The order of the levels of a one-electron model of Rf⁵⁺

In the continuum in three dimensions, H = −½∇² + V(r) in atomic units, with V(r) = −(6 + 98/(1 + 5(e^(1.4r) − 1)))/r. The parameters are round model values. A level's label starts with its number of radial nodes plus ℓ + 1. In what order do the bound levels come, as 99 spin-½ particles fill them, and how short a proof does each step have?

Bounds are rounded outwards (lower ones down, upper ones up), and each staircase's heights away from the curve that it bounds, sometimes with an extra margin. Gaps between levels come from the printed numbers.

At a fixed energy ε, w = √r times the radial function obeys w″ = Qw in the variable ln r, with Q = (ℓ + ½)² + 2r²(V − ε). By Sturm's theorem its zeros count the sector's levels below ε, and raising Q can only remove zeros. So a staircase above Q can prove that one level is below ε, and a staircase below Q that the next is above. The table lists consecutive levels from a validated integration, leaving out the deepest, with the running number of states. It then gives the gap to the next level, between the middles of their intervals and relative to the lower one's binding energy, a separating ε, and the fewest steps found for the two staircases, with at most 60 each and round radii.

level | E between | states | gap | ε | steps
4f | −31.60 and −31.59 | 60 | 41% | −28 | 20 + 22
5s | −18.61 and −18.60 | 62 | 13% | – | none found
5p | −16.15 and −16.14 | 68 | 28% | −14 | 59 + 30
5d | −11.64 and −11.63 | 78 | 48% | −8 | 17 + 14
5f | −6.021 and −6.020 | 92 | 7.6% | – | none found
6s | −5.566 and −5.565 | 94 | 16% | – | none found
6p | −4.655 and −4.654 | 100 | 33% | −3.9 | 49 + 24
6d | −3.122 and −3.121 | 110 | 33% | −2.6 | 33 + 40
7s | −2.095 and −2.094 | 112 | 14% | – | none found
7p | −1.792 and −1.791 | 118 | – | – | –
In this model the 99 particles leave one place free in 6p.

Two of these pairs of staircases are written out below. On a step of height ±k², let a be k times its length in ln r. Then y = w′/w becomes k(y + k tanh a)/(k + y tanh a) for +k², and k(y − k tan a)/(k + y tan a) for −k². A finite first step starts w at y = k, and the last step adds a zero if it's entered with y < −k. A wall is an infinitely high step, which starts w at zero or ends the count. Each row gives the radius where a step ends, its height (proved in interval arithmetic), a, the new y and the zeros so far. The proof itself uses unrounded a and y.

For 4f < −28, Q = 12.25 − 12r + 56r² − 196r/(5e^(1.4r) − 4), and a staircase above Q must give at least one zero:
r | height | a | y | zeros
0.047 | 12.26 | – | 3.501 | 0
0.069 | 4.94 | 0.8534 | 2.410 | 0
0.086 | 2.72 | 0.3632 | 1.978 | 0
0.1 | 1.36 | 0.1759 | 1.684 | 0
0.115 | 0.42 | 0.09058 | 1.411 | 0
0.13 | −0.42 | 0.07946 | 1.159 | 0
0.145 | −1.11 | 0.1150 | 0.9200 | 0
0.16 | −1.68 | 0.1276 | 0.6908 | 0
0.18 | −2.14 | 0.1723 | 0.4031 | 0
0.2 | −2.59 | 0.1696 | 0.1224 | 0
0.275 | −2.89 | 0.5414 | −0.8625 | 0
0.31 | −2.43 | 0.1868 | −1.292 | 0
0.34 | −1.81 | 0.1243 | −1.659 | 0
0.37 | −1.03 | 0.08582 | −2.032 | 0
0.41 | 0.27 | 0.05334 | −2.533 | 0
0.46 | 2.25 | 0.1726 | −3.200 | 0
0.53 | 5.65 | 0.3367 | −4.312 | 0
0.64 | 12.31 | 0.6617 | −7.918 | 0
0.97 | 40.99 | 2.662 | 7.020 | 1
∞ | wall | – | – | 1

For 5s > −28, Q = 0.25 − 12r + 56r² − 196r/(5e^(1.4r) − 4), and a staircase below Q must give at most four zeros:
r | height | a | y | zeros
0.00071 | 0.1 | – | 0.3162 | 0
0.00165 | −0.1 | 0.2667 | 0.1805 | 0
0.0026 | −0.3 | 0.2491 | 0.03803 | 0
0.0036 | −0.5 | 0.2301 | −0.1260 | 0
0.0047 | −0.7 | 0.2231 | −0.3270 | 0
0.0062 | −1 | 0.2770 | −0.6740 | 0
0.0083 | −1.4 | 0.3452 | −1.382 | 0
0.0115 | −2 | 0.4612 | −4.055 | 0
0.0265 | −4.4 | 1.751 | 0.6422 | 1
0.032 | −5.2 | 0.4301 | −0.3576 | 1
0.037 | −5.9 | 0.3526 | −1.323 | 1
0.048 | −7.2 | 0.6984 | −6.103 | 1
0.081 | −10.3 | 1.679 | 1.266 | 2
0.1 | −11.6 | 0.7177 | −1.289 | 2
0.12 | −12.7 | 0.6497 | −5.512 | 2
0.4 | −15.2 | 4.694 | 2.867 | 4
0.47 | −12.1 | 0.5610 | 0.4489 | 4
0.52 | −9.4 | 0.3100 | −0.5092 | 4
0.58 | −6.9 | 0.2868 | −1.362 | 4
0.66 | −3.6 | 0.2452 | −2.239 | 4
0.79 | 1.6 | 0.2274 | −3.237 | 4
∞ | 11.7 | – | k ≈ 3.421 | 4

For 5d < −8, Q = 6.25 − 12r + 16r² − 196r/(5e^(1.4r) − 4), and a staircase above Q must give at least three zeros:
r | height | a | y | zeros
0.0265 | 6.3 | – | 2.510 | 0
0.041 | 1.6 | 0.5520 | 1.575 | 0
0.052 | −0.4 | 0.1503 | 1.074 | 0
0.063 | −1.7 | 0.2502 | 0.6122 | 0
0.075 | −2.8 | 0.2917 | 0.09885 | 0
0.087 | −4 | 0.2968 | −0.5053 | 0
0.105 | −5 | 0.4205 | −1.674 | 0
0.175 | −6.3 | 1.282 | 8.124 | 1
0.225 | −9.7 | 0.7827 | 1.398 | 1
0.57 | −11.1 | 3.097 | 1.577 | 2
0.69 | −9.2 | 0.5795 | −0.3045 | 2
0.79 | −7.1 | 0.3606 | −1.368 | 2
0.9 | −4.5 | 0.2765 | −2.412 | 2
1.05 | −0.3 | 0.08443 | −3.919 | 2
1.25 | 6.4 | 0.4411 | −8.022 | 2
1.9 | 35.7 | 2.502 | 6.550 | 3
∞ | wall | – | – | 3

For 5f > −8, Q = 12.25 − 12r + 16r² − 196r/(5e^(1.4r) − 4), and a staircase below Q must give at most one zero:
r | height | a | y | zeros
0.07 | 2.43 | – | 1.559 | 0
0.095 | 0.37 | 0.1858 | 1.136 | 0
0.115 | −0.96 | 0.1872 | 0.7792 | 0
0.135 | −2.05 | 0.2296 | 0.3945 | 0
0.16 | −3.17 | 0.3025 | −0.1507 | 0
0.19 | −4.21 | 0.3526 | −0.9310 | 0
0.23 | −5.22 | 0.4365 | −2.466 | 0
0.54 | −6.51 | 2.178 | 0.5057 | 1
0.63 | −5.49 | 0.3612 | −0.3508 | 1
0.73 | −4.25 | 0.3037 | −1.053 | 1
0.85 | −2.45 | 0.2382 | −1.713 | 1
1 | 0.21 | 0.07448 | −2.325 | 1
1.3 | 4.2 | 0.5377 | −2.978 | 1
∞ | 14.2 | – | k ≈ 3.768 | 1